Three strictly correlated electrons in a dot of 10 squares

In the continuous plane, the density ρ is constant on unit squares, listed with their lowest corners: A (0,0) 0.65, B (1,0) 0.35, C (0,1) 0.55, D (1,1) 0.3, E (2,1) 0.2, F (3,1) 0.1, G (4,1) 0.05, H (0,2) 0.45, J (1,2) 0.25, K (3,2) 0.1. Pairs at distance d repel with w = 1/√(d² + 1). V is the least mean repulsion of any plan, a joint distribution of the 3 positions with density ρ.

Bounds on V are rounded outwards (lower ones down, upper ones up), and the constant κ is rounded up. Gaps come from the printed numbers.

With ∫rρ = (3.6, 4.3) and ∫r²ρ = 15.6000, the mean d² of a pair is at most (15.6000 − 31.45/3) ≈ 5.1167, which would need a fixed centre of mass. As w is falling and convex in d², V ≥ 1.213.

A plan on cell centres becomes a continuous one, with the same distances, when all particles slide together across their cells. This one gives V ≤ 1.462:
probability | cells | d² | repulsion, rounded
0.05 | ACE | 1, 5, 4 | 0.707 + 0.408 + 0.447 = 1.562
0.1 | ACF | 1, 10, 9 | 0.707 + 0.302 + 0.316 = 1.325
0.05 | ACK | 1, 13, 10 | 0.707 + 0.267 + 0.302 = 1.276
0.3 | ADH | 2, 4, 2 | 0.577 + 0.447 + 0.577 = 1.601
0.15 | AEH | 5, 4, 5 | 0.408 + 0.447 + 0.408 = 1.263
0.05 | BCG | 2, 10, 16 | 0.577 + 0.302 + 0.243 = 1.122
0.25 | BCJ | 2, 4, 2 | 0.577 + 0.447 + 0.577 = 1.601
0.05 | BCK | 2, 8, 10 | 0.577 + 0.333 + 0.302 = 1.212

For a lower bound, take any plan and round each coordinate up or down at random, independently and without bias, to a mesh of spacing h. That adds a variance of h²/6 on average, so if w″ ≤ κ the repulsion rises by at most κh²/6 for each pair and axis, or κh² in all. Here w″ peaks at d² = 1.5, and κ = 0.203 suffices. Whatever the plan, each cell's weight goes equally to its corners, giving node occupations m. So for any potential u on the nodes, the rounded plan costs at least the mesh bound, Σmu + min(repulsion − Σu), minimized over all their configurations. For h = 1, with an optimal u rounded:
y = 0, x = 0, 1, 2: m = 0.1625, 0.25, 0.0875; u = 0.479, 0.623, 0.439
y = 1, x = 0, 1, 2, 3, 4, 5: m = 0.3, 0.4625, 0.2125, 0.075, 0.0375, 0.0125; u = 0.687, 0.918, 0.647, 0.329, 0.14, 0
y = 2, x = 0, 1, 2, 3, 4, 5: m = 0.25, 0.3875, 0.1875, 0.1, 0.0625, 0.0125; u = 0.588, 0.796, 0.581, 0.325, 0.14, 0
y = 3, x = 0, 1, 2, 3, 4: m = 0.1125, 0.175, 0.0625, 0.025, 0.025; u = 0.404, 0.458, 0.373, 0.232, 0.087
Rounded down, Σmu is 1.8326 and the minimum is −0.5294, with particles at (0, 1), (1, 1) and (2, 3).

Finer meshes, with upper bounds from sliding plans across cells of side h (the best of which stands for V in gap/V), give
h | nodes | mesh bound | κh², rounded up | V ≥ | V ≤ | gap/V | time
1 | 20 | 1.303 | 0.203 | 1.100 | 1.462 | 26% | 0.02 s
1/2 | 59 | 1.355 | 0.051 | 1.304 | 1.397 | 6.8% | 0.04 s
1/3 | 118 | 1.365 | 0.023 | 1.342 | 1.384 | 3.1% | 0.1 s
1/4 | 197 | 1.3692 | 0.0127 | 1.3565 | 1.3800 | 1.7% | 0.5 s
1/6 | 415 | 1.3722 | 0.0057 | 1.3665 | 1.3769 | 0.76% | 5 s

Averages over the finest plan (uncertified):
one electron in | the others' centre | nearest neighbour
A, around (0.5, 0.5) | (1.5, 1.9) | 1.5
B, around (1.5, 0.5) | (1.0, 1.9) | 1.5
C, around (0.5, 1.5) | (1.6, 1.4) | 1.5
D, around (1.5, 1.5) | (0.8, 1.4) | 1.5
E, around (2.5, 1.5) | (0.5, 1.4) | 1.9
F, around (3.5, 1.5) | (0.7, 1.4) | 2.7
G, around (4.5, 1.5) | (0.8, 1.4) | 3.4
H, around (0.5, 2.5) | (1.3, 0.9) | 1.7
J, around (1.5, 2.5) | (0.9, 0.8) | 1.7
K, around (3.5, 2.5) | (0.8, 1.2) | 2.9